Bottom of the lowest band, from local energies, in a one-dimensional lattice without a centre of inversion

A particle in the infinite continuum has H = −∇² + V, where

V = −0.5 C₁ + 0.4 C₂ + 0.4 C₃ − 0.3 C₄
C₁ = cos 2x
C₂ = sin 2x
C₃ = cos 3x
C₄ = sin 3x

Here x is the position times the lattice's wave number b, and energies are in units of ħ²b²/2m. Bound the least energy E₀, which is measured from V's mean.

Bounds are rounded outwards (lower ones down, upper ones up). Percentages come from the printed numbers.

Term by term V ≥ −(0.5×1 + 0.4×1 + 0.4×1 + 0.3×1) = −1.6, and subdividing the cell proves V ≥ v = −1.13. To improve on E₀ ≥ −1.13, write H = (∇ + ∇S)†·(∇ + ∇S) + ε, with S real and periodic. Here ε = V + ∇²S − |∇S|² is the local energy of exp(−S). The first term is nonnegative and annihilates exp(−S), so min ε ≤ E₀ ≤ max ε (Barta).

Build S from C₁, C₂, C₃ and C₄. Each symmetrized wave C below has −∇²C = tC, so its coefficient in ∇Cᵢ·∇Cⱼ is that in CᵢCⱼ times (tᵢ + tⱼ − t)/2.

wave | t | size at most
C₁ | 4 | 1
C₂ | 4 | 1
C₃ | 9 | 1
C₄ | 9 | 1
C₅ = cos x | 1 | 1
C₆ = sin x | 1 | 1
C₇ = cos 4x | 16 | 1
C₈ = sin 4x | 16 | 1
C₉ = cos 5x | 25 | 1
C₁₀ = sin 5x | 25 | 1
C₁₁ = cos 6x | 36 | 1
C₁₂ = sin 6x | 36 | 1

C₁² = 1/2 + (1/2) C₇, so |∇C₁|² = 2 − 2 C₇
C₁C₂ = (1/2) C₈, so ∇C₁·∇C₂ = −2 C₈
C₁C₃ = (1/2) C₅ + (1/2) C₉, so ∇C₁·∇C₃ = 3 C₅ − 3 C₉
C₁C₄ = (1/2) C₆ + (1/2) C₁₀, so ∇C₁·∇C₄ = 3 C₆ − 3 C₁₀
C₂² = 1/2 − (1/2) C₇, so |∇C₂|² = 2 + 2 C₇
C₂C₃ = −(1/2) C₆ + (1/2) C₁₀, so ∇C₂·∇C₃ = −3 C₆ − 3 C₁₀
C₂C₄ = (1/2) C₅ − (1/2) C₉, so ∇C₂·∇C₄ = 3 C₅ + 3 C₉
C₃² = 1/2 + (1/2) C₁₁, so |∇C₃|² = 9/2 − (9/2) C₁₁
C₃C₄ = (1/2) C₁₂, so ∇C₃·∇C₄ = −(9/2) C₁₂
C₄² = 1/2 − (1/2) C₁₁, so |∇C₄|² = 9/2 + (9/2) C₁₁

For S = s₁C₁ + s₂C₂ + s₃C₃ + s₄C₄, ε has mean −2 s₁² − 2 s₂² − 4.5 s₃² − 4.5 s₄², and its terms include C₁ times −0.5 − 4 s₁, C₂ times 0.4 − 4 s₂, C₃ times 0.4 − 9 s₃ and C₄ times −0.3 − 9 s₄.

The coefficients −0.125, 0.1, 2/45 and −1/30 would make ∇²S cancel V. Tuned for a term-by-term estimate, S = −0.12 C₁ + 0.1 C₂ + 0.044 C₃ − 0.033 C₄ gives
ε = −0.0624125 − 0.02 C₁ + 0.004 C₃ − 0.003 C₄ + 0.05148 C₅ + 0.00264 C₆ + 0.0088 C₇ − 0.048 C₈ − 0.01188 C₉ + 0.05016 C₁₀ + 0.0038115 C₁₁ − 0.013068 C₁₂.
The waves add up to at most 0.21684 in size, so E₀ ≥ −0.2793.

Tuned for the true minimum, S = −0.12 C₁ + 0.097 C₂ + 0.04 C₃ − 0.026 C₄ gives
ε = −0.05786 − 0.02 C₁ + 0.012 C₂ + 0.04 C₃ − 0.066 C₄ + 0.043932 C₅ + 0.00456 C₆ + 0.009982 C₇ − 0.04656 C₈ − 0.013668 C₉ + 0.042 C₁₀ + 0.004158 C₁₁ − 0.00936 C₁₂.
Subdivision proves −0.1762 ≤ ε ≤ 0.081 everywhere.

Since min ε is concave in S, it can be maximized numerically, and then proved by subdivision. The listed waves join S in order of their terms' sizes in the last ε above. The shortfall is measured from the upper end of −0.06653971 ≤ E₀ ≤ −0.06653970, which Ritz's method and a Schur complement give in 53 fully symmetric functions (the ground state is positive, so it has that symmetry).

waves in S | rounded coefficients of C₁, C₂, C₃, C₄ | E₀ ≥ | relative shortfall | time
C₁, C₂, C₃ and C₄ | −0.12, 0.097, 0.040, −0.026 | −0.1751 | 163% | 14 ms
+ C₅, C₈ | −0.11, 0.096, 0.039, −0.030 | −0.1239 | 86% | 14 ms
+ C₇, C₉, C₁₀ | −0.12, 0.10, 0.042, −0.032 | −0.0753 | 13% | 13 ms
+ C₆, C₁₁, C₁₂ | −0.12, 0.100, 0.042, −0.031 | −0.0720 | 8.2% | 29 ms
+ 12 more from the previous row's ε | −0.13, 0.10, 0.042, −0.031 | −0.0665474 | 0.012% | 55 ms

Add one wave to C₁, C₂, C₃ and C₄ and optimize again, for six of the eight others. C₅ with a rounded coefficient of 0.10 gives E₀ ≥ −0.1375 (removing 35% of the shortfall), C₈ with −0.0058 gives −0.1444 (28%), C₉ with −0.0010 gives −0.1707 (4.1%), C₁₀ with 0.0029 gives −0.1323 (39%) and C₁₂ with −0.0014 gives −0.1477 (25%). C₇ removes little or nothing.

Second-order perturbation theory gives −0.5²×(1/2)/4 − 0.4²×(1/2)/4 − 0.4²×(1/2)/9 − 0.3²×(1/2)/9 ≈ −0.06514, which is provably too high, by about 2.1% of |E₀|.